A four-state model of the C3–C7 spin correlation in the heptatrienyl radical, bounded by hand

The heptatrienyl radical, C₇H₉, is the planar all-trans zigzag CH₂–CH–CH–CH–CH–CH–CH₂, numbered 1 to 7 in that order. Its chain bonds lie in the yz plane at ±30° to +y, with the even atoms towards +z, and all its angles are 120°. Its bonds, and their symmetric copies, are C1–C2 = 1.36, C2–C3 = 1.43, C3–C4 = 1.40 and C–H = 1.09 Å. Take the Coulomb Hamiltonian Ĥ of 7 π electrons (44 more are frozen) in 7 orbitals: π₁² π₂² π₃² π₄¹ of Hartree–Fock (ROHF) in cc-pVDZ, and the 3 virtual π combinations closest to the STO-3G space. A is the C3–C7 spin correlation, the scalar product of the π spins on the two atoms, averaged over its C₂v images. Atomic orbitals are the valence STO-3G functions, projected on the active orbitals and Löwdin-orthogonalized.

Keep only the ROHF determinant Φ and the normalized parts π₃ → π₅ of ĤΦ, π₁ → π₇ of AΦ and π₃² → π₅² of ĤΦ. In that order, rounding defines a finite model. With rows separated by semicolons, the energy above Φ's, in 0.01 Eh, is
H = [0, 6, −6, 6; 6, 39, 7, −6; −6, 7, 70, 0; 6, −6, 0, 72],
and A = 0.01795 + 0.001B, with
B = [0, −36, 41, −15; −36, −43, −16, 36; 41, −16, −51, 0; −15, 36, 0, 0].
Enclose ⟨B⟩ in the lowest eigenvector ψ of H, whose eigenvalue is E₀. Bounds are rounded outwards.

The bounds on s² and 2sΔ, and the second proof's energy U, are rounded up before they are used. Widths and the percentage come from the printed numbers.

Without its first row and column, H has Gershgorin discs that start at 39 − 7 − 6 = 26, 70 − 7 = 63 and 72 − 6 = 66. By interlacing, its second eigenvalue is at least β = 26. The discs of B give −131 ≤ B ≤ 92. A trial vector with mean energy U and variance σ² is within an angle of ψ whose sine s obeys s² ≤ σ²/(σ² + (β − U)²). If B has mean b and variance Δ² in it, splitting ψ along and across it gives b − 2sΔ − s²(b + 131) ≤ ⟨B⟩ ≤ b + 2sΔ + s²(92 − b).

Φ itself has U = b = 0, σ² = 6² + 6² + 6² = 108 and Δ² = 36² + 41² + 15² = 3202. So s² ≤ 108/(108 + 26²) ≈ 0.138, 2sΔ ≤ 42.1, and ⟨B⟩ lies in [−61, 55].

First-order perturbation theory gives (1, −6/39, 6/70, −6/72), and 20 times that rounds to v = (20, −3, 2, −2). Then v·v = 417, Hv = (−42, 29, −1, −6) and Bv = (220, −695, 766, −408), so U = −917/417 ≈ −2.19904, σ² = 2642/417 − U² ≈ 1.5000, b = 8833/417 ≈ 21.182 and Δ² = 1284645/417 − b² ≈ 2632. So s² ≤ 1.5000/(1.5000 + 28.199²) ≈ 0.00189, 2sΔ ≤ 4.47, and ⟨B⟩ lies in [16.4, 25.8].

Correcting each entry but the first by its residual over H_ii − U gives (20, −3 − 22.4/41.2, 2 − 3.4/72.2, −2 + 10.4/74.2), and 5 times that rounds to v = (100, −18, 10, −9). Then v·v = 10505, Hv = (−222, 22, −26, 60) and Bv = (1193, −3310, 3878, −2148), so U = −23396/10505 ≈ −2.227130, σ² = 54044/10505 − U² ≈ 0.18449, b = 236992/10505 ≈ 22.560 and Δ² = 32032137/10505 − b² ≈ 2540. So s² ≤ 0.18449/(0.18449 + 28.227²) ≈ 0.000232, 2sΔ ≤ 1.54, and ⟨B⟩ lies in [20.9, 24.2].

A second proof needs no gap. If H + λB − L is positive, its mean in ψ gives λ⟨B⟩ ≥ L − E₀ ≥ L − U, with U = −2.2271 from the last v. Each L is just under the lowest eigenvalue of H + λB, found numerically, at the best of 12 round λ of each sign. For λ = 0.01 and L = −2.0093 that matrix is [2.0093, 5.64, −5.59, 5.85; 5.64, 40.5793, 6.84, −5.64; −5.59, 6.84, 71.4993, 0; 5.85, −5.64, 0, 74.0093]. Eliminating from the last row up, exactly but shown rounded, leaves [1.54689, 6.08581, −5.59; 6.08581, 40.14949, 6.84; −5.59, 6.84, 71.4993], then [1.10985, 6.62058; 6.62058, 39.49514], and finally 1.10985 − 6.62058²/39.49514 ≈ 4×10⁻⁵. All pivots are positive, so ⟨B⟩ ≥ (−2.0093 + 2.2271)/0.01 = 21.78.

For λ = −0.01 and L = −2.4603 that matrix is [2.4603, 6.36, −6.41, 6.15; 6.36, 41.8903, 7.16, −6.36; −6.41, 7.16, 72.9703, 0; 6.15, −6.36, 0, 74.4603]. Eliminating from the last row up, exactly but shown rounded, leaves [1.95234, 6.8853, −6.41; 6.8853, 41.34706, 7.16; −6.41, 7.16, 72.9703], then [1.38926, 7.51426; 7.51426, 40.64451], and finally 1.38926 − 7.51426²/40.64451 ≈ 5×10⁻⁵. All pivots are positive, so ⟨B⟩ ≤ (−2.4603 + 2.2271)/(−0.01) = 23.32.

The second proof's interval is 2.1 times narrower than the first proof's best. Together they put ⟨B⟩ in [21.78, 23.32], and this model's ⟨A⟩ in [0.03973, 0.04127]. Diagonalization (uncertified) gives E₀ = −2.2297, a second eigenvalue of 38.1 against β = 26, and ⟨B⟩ = 22.556, of whose size the width is 6.8%. With all ²A₂ states of these orbitals, ⟨A⟩ would be 0.0503; the bounds cover neither the truncation nor the rounding.